Band gap of a local-pseudopotential model of AlAs in the strained zincblende structure

The lattice is body-centred tetragonal (I4̄m2), with a = 3.94 Å and c/a = 1.48. In conventional axes, a primitive cell has Al at (0, 0, 0), and As at (0, 1/2, 1/4). Reciprocal vectors G = (h, j, l) have integer entries with h + j + l even, and a position τ has phase G·τ = 2π(hτ₁ + jτ₂ + lτ₃).

In eV, an electron has H = 9.69 |k + G|² + V, where |G|² = h² + j² + (la/c)², with no spin–orbit coupling and no cutoff on G. V(G) is the mean of w exp(−iG·τ) over the two atoms' positions τ. The model's form factors w vanish except at these G and their images under symmetry:

G | G² | w of Al | w of As
(1, 0, 1) | 1.457 | −2.04 | −3.94
(0, 0, 2) | 1.826 | −1.43 | −3.12
(1, 1, 0) | 2 | −1.16 | −2.76
(1, 1, 2) | 3.826 | 0.48 | 0.17
(2, 0, 0) | 4 | 0.53 | 0.33
(1, 0, 3) | 5.109 | 0.8 | 1.06
(2, 1, 1) | 5.457 | 0.81 | 1.09
(2, 0, 2) | 5.826 | 0.79 | 1.06

The lowest four bands Eₙ(k) are filled. Bound the gap Δ = min E₅(k) − max E₄(k) over the whole zone.

Bounds on V, |k| and the bands are rounded outwards (lower ones down, upper ones up), and scaled squared distances up. Unless stated otherwise, percentages and bounds on Δ come from the printed numbers.

Each species' structure factor gives the Fourier coefficients:

G | count | Σ exp(−iG·τ), Al | Σ exp(−iG·τ), As | V(G)
(1, 0, 1) | 8 | 1 | −i | −1.02 + 1.97i
(0, 0, 2) | 2 | 1 | −1 | 0.845
(1, 1, 0) | 4 | 1 | −1 | 0.8
(1, 1, 2) | 8 | 1 | 1 | 0.325
(2, 0, 0) | 4 | 1 | 1 | 0.43
(1, 0, 3) | 8 | 1 | i | 0.4 + 0.53i
(2, 1, 1) | 16 | 1 | i | 0.405 + 0.545i
(2, 0, 2) | 8 | 1 | −1 | −0.135

With their counts, the sizes add up to about 44.2, and subdividing the cell proves V ≥ −17.3. Symmetry and time reversal leave 1/16 of the zone, a polyhedron with 8 corners, among them Γ = (0, 0, 0). There |k| ≤ 0.784, so beyond a cutoff H ≥ d(G) = 9.69(|G| − 0.784)² − 17.3. Once every d exceeds 14, the Ritz matrix minus Σ V|G⟩⟨G|V/(d − 14) over omitted waves (Schur) is a lower matrix, whose levels below 14 eV are lower bounds. Where a coarse search puts the edges, the two matrices give:

waves | next G² | least d | E₄ at Γ | E₅ at (1/2, 1/2, 0)
27 | 5.11 | 4 | ≤ 8.81, no lower bound | ≤ 10.95, no lower bound
61 | 8 | 23 | [8.25, 8.58] | [10.09, 10.50]
145 | 13.11 | 61 | [8.475, 8.496] | [10.371, 10.387]
299 | 21.11 | 123 | [8.487234, 8.487304] | [10.37781, 10.37799]

With 299 waves, the main points of the zone have these levels.

k | levels for V = 0 | lower bands, roughly | E₄ | E₅
Γ | 0, 14.11 (×8) | −3.2, 8.3, 8.5 | [8.48, 8.49] | [11.62, 11.63]
(1/2, 0, 1/2) | 3.53 (×2), 12.38 (×2), 13.22 (×4) | −1.6, 2.8, 7.4 | [7.73, 7.74] | [10.97, 10.98]
(0, 0, 1) | 4.42 (×2), 9.69 (×4) | −1.1, 2.6, 6.4 | [6.42, 6.43] | [10.64, 10.65]
(1/2, 1/2, 0) | 4.85 (×2), 9.27 (×4) | −0.9, 2.8, 6.1 | [6.13, 6.14] | [10.37, 10.38]
(1/2, 1/2, 1/2) | 5.95 (×4), 14.80 (×4) | −0.9, 3.1, 5.3 | [5.62, 5.63] | [12.98, 12.99]
about (0.728, 0, 0) | 5.14 (×3), 10.41 (×2) | −1.1, 2.9, 5.0 | [6.86, 6.87] | [11.41, 11.42]
about (0.728, 0.272, 0) | 5.85 (×4), 14.70 (×2) | −0.9, 3.0, 5.3 | [5.62, 5.63] | [13.16, 13.17]

In between, H(k) − 9.69|k|² is affine in k. So on a tetrahedron, the top Ritz value in the centre's four valence states is convex, and its corner values bound E₄ from above. For E₅, add to the lower matrix a large multiple of the projector on the centre's four lowest states. That has rank four, so the least eigenvalue μ is still at most E₅. For any point c, μ − 9.69|k − c|² is concave in k, so its least value at the corners bounds the whole cell. With rounded entries, twelve tetrahedra give E₅ ≥ 8.92, as the worst cell keeps the better bound that the same test gave on a larger cell, from which it was cut:

corners (worst 6 cells) | μ there | c | 9.69 × squared distance to c | least difference | bound kept from a larger cell
Γ, (1/2, 1/2, 0), (997/1369, 372/1369, 0), (1/4, 1/4, 1/4) | 10.58, 9.72, 11.45, 11.32 | (0.29, 0.29, 0) | 1.63, 0.86, 1.87, 0.31 | 8.86 | 8.92 on Γ, (1/2, 1/2, 0), (997/1369, 372/1369, 0), (1/2, 1/2, 1/2)
Γ, (0, 0, 1), (372/1369, 0, 1), (372/1369, 372/1369, 1) | 10.36, 10.00, 11.06, 12.98 | (0, 0, 0.54) | 1.29, 0.94, 1.66, 2.37 | 9.06 | –
Γ, (1/2, 186/1369, 1/2), (372/1369, 372/1369, 1), (1/2, 1/2, 1/2) | 10.42, 11.30, 10.85, 11.27 | (0.17, 0.17, 0.41) | 1.31, 1.11, 1.75, 2.15 | 9.10 | –
Γ, (1/2, 186/1369, 1/2), (372/1369, 0, 1), (372/1369, 372/1369, 1) | 10.40, 10.21, 10.78, 12.69 | (0.2, 0.03, 0.42) | 1.18, 1.01, 1.55, 2.11 | 9.20 | –
(1/4, 1/4, 1/4), (997/1369, 0, 0), (997/1369, 372/1369, 0), (3363/5476, 1/4, 1/4) | 9.68, 10.41, 12.90, 11.40 | (0.43, 0.15, 0.15) | 0.46, 1.18, 1.11, 0.47 | 9.22 | –
Γ, (1/2, 0, 1/2), (372/1369, 0, 1), (1/2, 186/1369, 1/2) | 10.43, 10.50, 10.83, 10.67 | (0.15, 0, 0.44) | 1.08, 1.21, 1.54, 1.39 | 9.28 | –

Conversely, E₄ ≥ 8.487234 at Γ and E₅ ≤ 10.37775 at (31/64, 31/64, 0), found by the bisection below, so Δ ≤ 1.890516. The slack is the distance to that, as a share of its size. Now bisect the worst cell repeatedly, each half keeping its parent's bound if that is better. Here the corner values and distances aren't rounded.

tetrahedra | max E₄ ≤ | min E₅ ≥ | Δ ≥ | slack | time
5 + 5 | 14.67 | 6.63 | −8.04 | 525% | 0.6 s
12 + 12 | 11.91 | 8.92 | −2.99 | 258% | 2.1 s
50 + 50 | 9.47 | 9.85 | 0.38 | 80% | 10 s
200 + 200 | 8.551 | 10.375 | 1.824 | 3.5% | 43 s
600 + 600 | 8.48796 | 10.37753 | 1.88957 | 0.050% | 130 s

So 1.88957 ≤ Δ ≤ 1.890516 eV in this model. Before rounding, the cutoff's uncertainty in the two levels behind the upper bound makes up 25% of this interval. Discarding the cells whose bounds rule them out puts the maximum within 0.12 of Γ and the minimum within 0.067 of (31/64, 31/64, 0), up to symmetry, so the gap is indirect. The direct gap at Γ is at least 11.62014 − 8.487304 = 3.132836.

Measured from E₄ at Γ, band 5 at three of these points depends on the six shells with the largest sums of |V(G)|² as follows.

w set to 0 at | (1/2, 0, 1/2) | (0, 0, 1) | (1/2, 1/2, 0)
no shell | [2.48, 2.50] | [2.15, 2.17] | [1.88, 1.90]
G² = 1.457 | [−0.04, −0.03] | [−3.45, −3.44] | [−3.69, −3.68]
G² = 1.826 | [1.79, 1.81] | [1.74, 1.75] | [1.12, 1.13]
G² = 2 | [1.87, 1.88] | [1.03, 1.04] | [1.27, 1.28]
G² = 3.826 | [2.09, 2.10] | [2.27, 2.28] | [1.67, 1.68]
G² = 5.109 | [1.01, 1.02] | [1.24, 1.25] | [0.54, 0.55]
G² = 5.457 | [0.71, 0.72] | [0.25, 0.26] | [0.49, 0.50]